Thermal magnetization of the spin-½ anisotropic XY antiferromagnet in a field on the comb at T = 10

The infinite comb has sites A and B in each cell (x). The bonds are A–A(1), A–B and their translates, where a bare letter means cell 0. Each site has Pauli matrices X, Y, Z, and H is the sum of 2 XᵢXⱼ + YᵢYⱼ over bonds and −2 Zᵢ over sites. Bound ⟨Z₁⟩, where spin 1 is on A, in any equilibrium state at temperature T = 10 that has all of H's symmetries.

Bounds are rounded outwards (lower ones down, upper ones up), unless marked "about". Gaps come from the printed numbers.

In equilibrium no local operator a can lower the free energy, which gives the energy–entropy balance ⟨a†[H,a]⟩/T ≥ ⟨a†a⟩ ln(⟨a†a⟩/⟨aa†⟩). The right side is convex, and so at least its tangent (1 + t)⟨a†a⟩ − c⟨aa†⟩ whenever c ≥ eᵗ.

Number the nearby sites 2 = A(1), 3 = A(−1), 4 = B, 5 = A(2), 6 = B(1). Then [H, X₁] = −2iZ₁Y₂ − 2iZ₁Y₃ − 2iZ₁Y₄ − 4iY₁ and [H, Z₁] = −4iY₁X₂ − 4iY₁X₃ + 2iX₁Y₂ + 2iX₁Y₃ − 4iY₁X₄ + 2iX₁Y₄, and so on. Symmetry, with complex conjugation, reduces the averages needed below to m₁ = ⟨Z₁⟩, m₂ = ⟨X₁X₂⟩, m₃ = ⟨Y₁Y₂⟩, m₄ = ⟨Y₁Y₄⟩, m₅ = ⟨X₁X₄⟩, m₆ = ⟨Z₁Z₂⟩, m₇ = ⟨Z₁Y₂Y₃⟩, m₈ = ⟨Z₁Y₂Y₄⟩, m₉ = ⟨Z₁X₂X₃⟩ and m₁₀ = ⟨Z₁X₂X₄⟩. Each inequality is scaled to whole numbers.

For a lower bound:
a = X₂ + iY₂ has ⟨a†a⟩ = 2 − 2m₁, ⟨aa†⟩ = 2 + 2m₁ and ⟨a†[H,a]⟩ = −8 + 8m₁ − 8m₂ − 4m₃ − 2m₄ − 4m₅, and with t = 1/4, c = 9/7 gives −51 + 411m₁ − 56m₂ − 28m₃ − 14m₄ − 28m₅ ≥ 0.
As no m exceeds 1 in size, m₁ ≥ −25/137, about −0.182.

For an upper bound:
a = X₂ − iY₂ − X₁ + iY₁ has ⟨a†a⟩ = 4 + 4m₁ − 2m₂ − 2m₃, ⟨aa†⟩ = 4 − 4m₁ − 2m₂ − 2m₃ and ⟨a†[H,a]⟩ = 16 + 4m₁ − 24m₂ − 16m₃ − 4m₄ − 8m₅ − 12m₆ − 4m₇ − 4m₈ − 8m₉ − 8m₁₀, and with t = 1/2, c = 5/3 gives 34 − 184m₁ − 41m₂ − 29m₃ − 6m₄ − 12m₅ − 18m₆ − 6m₇ − 6m₈ − 12m₉ − 12m₁₀ ≥ 0.
a = X₂ − iY₂ + X₁ − iY₁ has ⟨a†a⟩ = 4 + 4m₁ + 2m₂ + 2m₃, ⟨aa†⟩ = 4 − 4m₁ + 2m₂ + 2m₃ and ⟨a†[H,a]⟩ = 16 + 28m₁ − 8m₂ − 4m₄ − 8m₅ + 12m₆ + 4m₇ + 4m₈ + 8m₉ + 8m₁₀, and with t = 1, c = 11/4 gives 46 − 162m₁ + 7m₂ + 15m₃ − 4m₄ − 8m₅ + 12m₆ + 4m₇ + 4m₈ + 8m₉ + 8m₁₀ ≥ 0.
Added with weights 1, 2, these make 126 − 508m₁ − 27m₂ + m₃ − 14m₄ − 28m₅ + 6m₆ + 2m₇ + 2m₈ + 4m₉ + 4m₁₀ ≥ 0. As no m exceeds 1 in size, m₁ ≤ 107/254, about 0.421.

Imposing this for every a on k connected sites, at 12 equally spaced t up to ±1.1, with stationarity and positive density matrices on k + 1 sites, is a semidefinite program. Gaps are relative to a 14-site cluster's uncertified 0.18.
k | shapes of k sites | unknown averages | m₁ ≥ | m₁ ≤ | gap | time
1 | 2 | 8 | −0.138 | 0.390 | 293% | 0.1 s
2 | 2 | 26 | 0.121 | 0.249 | 71% | 0.2 s
3 | 2 | 134 | 0.155 | 0.213 | 32% | 3 s

At k = 3, the range is [−0.964, 0.964] without the balance inequalities, [0.151, 0.334] with only the negative t, [0.124, 0.214] with only the positive t, and [0.148, 0.216] with four t up to ±0.9. Leaving out stationarity gives [0.141, 0.229]. At other temperatures, with the t spaced to suit, it is [0.047, 0.052] at T = 40, [0.090, 0.106] at T = 20, [0.209, 0.386] at T = 5 and [0.172, 0.537] at T = 5/2.